Ising model on the stretched triangular lattice, with J₁, J₂, J₃ and h

The infinite stretched triangular lattice consists of the integer points (x, y) with x + y even, with metric R² = x² + 5y². Each site has a spin σ = ±1, and H = Σ J σᵢσⱼ − Σ h σᵢ, counting each pair once, with couplings labelled by symmetry class.

class | R² | example | pairs per site
1 | 4 | (0,0) to (2,0) | 1
2 | 6 | (0,0) to (1,1) | 2
3 | 14 | (0,0) to (3,1) | 2

Bound the ground-state energy per site, E₀, for (J₁, J₂, J₃, h) = (3, 2, 1, 13), (4, 2, 2, 1), (1, 1, −1, 1), (3, −2, 1, 1), (4, 2, 1, 1) and (3, −1, −1, 3).

With spatial averages M = ⟨σ⟩ and C = ⟨σᵢσⱼ⟩, the energy per site is E = J₁C₁ + 2J₂C₂ + 2J₃C₃ − hM. An inequality that holds in every state of a small cluster can be averaged over all the cluster's symmetry images. That makes it a linear constraint on these moments in any configuration, periodic or not. Below, a, b, c, … are the values on a cluster's sites, in order, and brackets give the classes of their pairs. Each step adds a constraint that the last optimum violates, and minimizes E again. The steps were picked from a wider search, with the final certificate known.

For (3, 2, 1, 13), E = −13M + 3C₁ + 4C₂ + 2C₃. Term by term, E ≥ −22 at the moments (M, C₁, C₂, C₃) = (1, −1, −1, −1).
On the pair a (0,0), b (1,1) [in class 2], L₁ = ⟨(1−a)(1−b)⟩ = 1 − 2M + C₂ ≥ 0. It was −2 at the last optimum; now linear programming gives E ≥ −14 at (1, −1, 1, −1).
On (0,0), (2,0) [in class 1], L₂ = ⟨(1−a)(1−b)⟩ = 1 − 2M + C₁ ≥ 0. It was −2; now E ≥ −9 at (0, −1, −1, −1).
On the triangle a (−2,0), b (0,0), c (1,1) [ab in class 1; bc in 2; ac in 3], ⟨(a+b+c)²⟩ = 3 + 2C₁ + 2C₂ + 2C₃ ≥ 1, as the sum is odd, so L₃ = 1 + C₁ + C₂ + C₃ ≥ 0. It was −2; now E ≥ −17/2 at (1/2, 0, 0, −1).
On (0,0), (3,1) [in class 3], L₄ = ⟨(1−a)(1−b)⟩ = 1 − 2M + C₃ ≥ 0. It was −1; now E ≥ −22/3 at (1/3, −1/3, −1/3, −1/3).
On the parallelogram a (0,0), b (2,0), c (−1,1), d (1,1) [ab, cd in 1; ac, ad, bd in 2; bc in 3], ⟨(a+b+c+d−1)²⟩ = 5 − 8M + 4C₁ + 6C₂ + 2C₃ ≥ 1, so L₅ = 2 − 4M + 2C₁ + 3C₂ + C₃ ≥ 0. It was −4/3; now E ≥ −13/2 at (1/2, 0, 0, 0).
The certificate is E + 13/2 = (17/8)L₁ + (7/4)L₂ + (11/8)L₄ + (5/8)L₅, in which no term is negative. From above, a search of periodic cells suggests σ = −1 only at (0,0), with periods (4,0), (2,2) (4-site cell). Per cell 2 of 4, 4 of 8 and 4 of 8 pairs are antiparallel, which matches the optimum, so E₀ = −13/2.
Relative to the ordering energy (a uniformly random configuration’s energy minus this one’s), 13/2, the gap went 238%, 115%, 38%, 31%, 13%, 0, and dropping one constraint reopens it to 44% (L₁), 54% (L₂), 28% (L₄) or 13% (L₅). For general couplings the multipliers are (4J₂ + 3h − 6J₁ − 12J₃)/8 on L₁, (2J₁ − 4J₂ − 4J₃ + h)/4 on L₂, (12J₃ + h − 2J₁ − 4J₂)/8 on L₄ and (2J₁ + 4J₂ + 4J₃ − h)/8 on L₅. Varying h alone, the proof holds for 22/3 ≤ h ≤ 18. Below 22/3 the structure is beaten by σ = −1 only where x ≡ 0, 1 mod 5 (5-site cell), with moments (1/5, −3/5, 1/5, −3/5). Above 18 it is beaten by σ = +1 everywhere, with moments (1, 1, 1, 1).

For (4, 2, 2, 1), E = −M + 4C₁ + 4C₂ + 4C₃. With L₁ to L₅, E ≥ −21/5 at (1/5, −3/5, 1/5, −3/5).
The certificate is E + 21/5 = (1/10)L₂ + (37/10)L₃ + (1/5)L₄ + (1/10)L₅. Take σ = −1 only where x ≡ 0, 1 mod 5 (5-site cell). Per cell 4 of 5, 4 of 10 and 8 of 10 pairs are antiparallel, which matches the optimum, so E₀ = −21/5.
Relative to the ordering energy, 21/5, dropping one constraint reopens the gap to 1.2% (L₂), 162% (L₃), 3.2% (L₄) or 3.2% (L₅). As C₂ = 1/5 − (3/5)L₂ − (1/5)L₃ − (1/5)L₄ + (2/5)L₅, any configuration within ε of E₀ has 1/5 − 6ε ≤ C₂ ≤ 1/5 + 4ε.

For (1, 1, −1, 1), E = −M + C₁ + 2C₂ − 2C₃. With L₁ to L₅, E ≥ −9/2 at (−1/2, −1, −1, 1).
On (0,0), (2,0), (1,1) [ab in 1; ac, bc in 2], (a+b+c)² ≥ 1 gives L₆ = 1 + C₁ + 2C₂ ≥ 0. It was −2; now E ≥ −10/3 at (1/3, −1/3, −1/3, 1).
The certificate is E + 10/3 = (1/3)L₁ + (1/6)L₂ + (5/6)L₆ + 2(1 − C₃). Take σ = −1 only where x ≡ 0 mod 3 (3-site cell). Per cell 2 of 3, 4 of 6 and 0 of 6 pairs are antiparallel, which matches the optimum, so E₀ = −10/3.
Relative to the ordering energy, 10/3, the gap went 35%, 0, and dropping one constraint reopens it to 5.0% (L₁) or 35% (L₆). Dropping just L₂ costs nothing. For general couplings the multipliers are (2J₂ + h − 2J₁)/3 on L₁, (4J₁ − 4J₂ + h)/6 on L₂, (2J₁ + 4J₂ − h)/6 on L₆ and −2J₃ on (1 − C₃). Varying h alone, the proof holds for 0 ≤ h ≤ 6. Above 6 the structure is beaten by σ = +1 everywhere, with moments (1, 1, 1, 1).

For (3, −2, 1, 1), E = −M + 3C₁ − 4C₂ + 2C₃. With L₁ to L₆, E ≥ −9 at (0, −1, 1, −1).
On the sites of L₆, (a+b−c)² ≥ 1 gives L₇ = 1 + C₁ − 2C₂ ≥ 0. It was −2; now E ≥ −13/3 at (0, −1/3, 1/3, −1).
The certificate is E + 13/3 = (2/3)L₃ + (1/2)L₄ + (7/3)L₇ + (5/6)(1 + C₃). Take σ = −1 only where x ≡ 0, 1, 2 mod 6 (6-site cell). Per cell 4 of 6, 4 of 12 and 12 of 12 pairs are antiparallel, which matches the optimum, so E₀ = −13/3.
Relative to the ordering energy, 13/3, the gap went 108%, 0, and dropping one constraint reopens it to 9.6% (L₃), 7.7% (L₄) or 108% (L₇). The simpler choice of σ = −1 only where x ≡ 0, 1 mod 5 (5-site cell) has moments (1/5, −3/5, 1/5, −3/5), so the certificate's nonzero term is 1 + C₃ = 2/5, and it lies (5/6)·(2/5) = 1/3 above the lower bound.

For (4, 2, 1, 1), E = −M + 4C₁ + 4C₂ + 2C₃. With L₁ to L₇, E ≥ −4 at (0, −1, 0, 0).
The certificate is E + 4 = (7/4)L₃ + (1/4)L₅ + (3/4)L₆ + (1 + C₁). Take σ = −1 only where x − y ≡ 0 mod 4 (2-site cell). Per cell 2 of 2, 2 of 4 and 2 of 4 pairs are antiparallel, which matches the optimum, so E₀ = −4.
Relative to the ordering energy, 4, dropping one constraint reopens the gap to 44% (L₃) or 38% (L₆). Dropping just L₅ costs nothing. As C₂ = (1/2)L₆ − (1/2)(1 + C₁), any configuration within ε of E₀ has −(1/2)ε ≤ C₂ ≤ (2/3)ε.

For (3, −1, −1, 3), E = −3M + 3C₁ − 2C₂ − 2C₃. With L₁ to L₇, E ≥ −5 at (0, −1, 0, 1).
On the sites of L₃, (a+b−c)² ≥ 1 gives L₈ = 1 + C₁ − C₂ − C₃ ≥ 0. It was −1; now E ≥ −4 at (1, 1, 1, 1).
The certificate is E + 4 = (3/2)L₂ + (1/2)L₇ + L₈ + (1 − C₃). Take σ = +1 everywhere. Per cell 0 of 1, 0 of 2 and 0 of 2 pairs are antiparallel, which matches the optimum, so E₀ = −4.
Relative to the ordering energy, 4, the gap went 25%, 0, and dropping one constraint reopens it to 8.3% (L₂) or 25% (L₈). Dropping just L₇ costs nothing. For general couplings the multipliers are h/2 on L₂, (h − 2J₁ − 4J₂)/2 on L₇, 2J₁ + 2J₂ − h on L₈ and h − 2J₁ − 2J₂ − 2J₃ on (1 − C₃). Varying h alone, the proof holds for 2 ≤ h ≤ 4. Below 2 the structure is beaten by σ = −1 only where x − y ≡ 0 mod 4 (2-site cell), with moments (0, −1, 0, 0).

The searches whose results were kept took 0.4 s.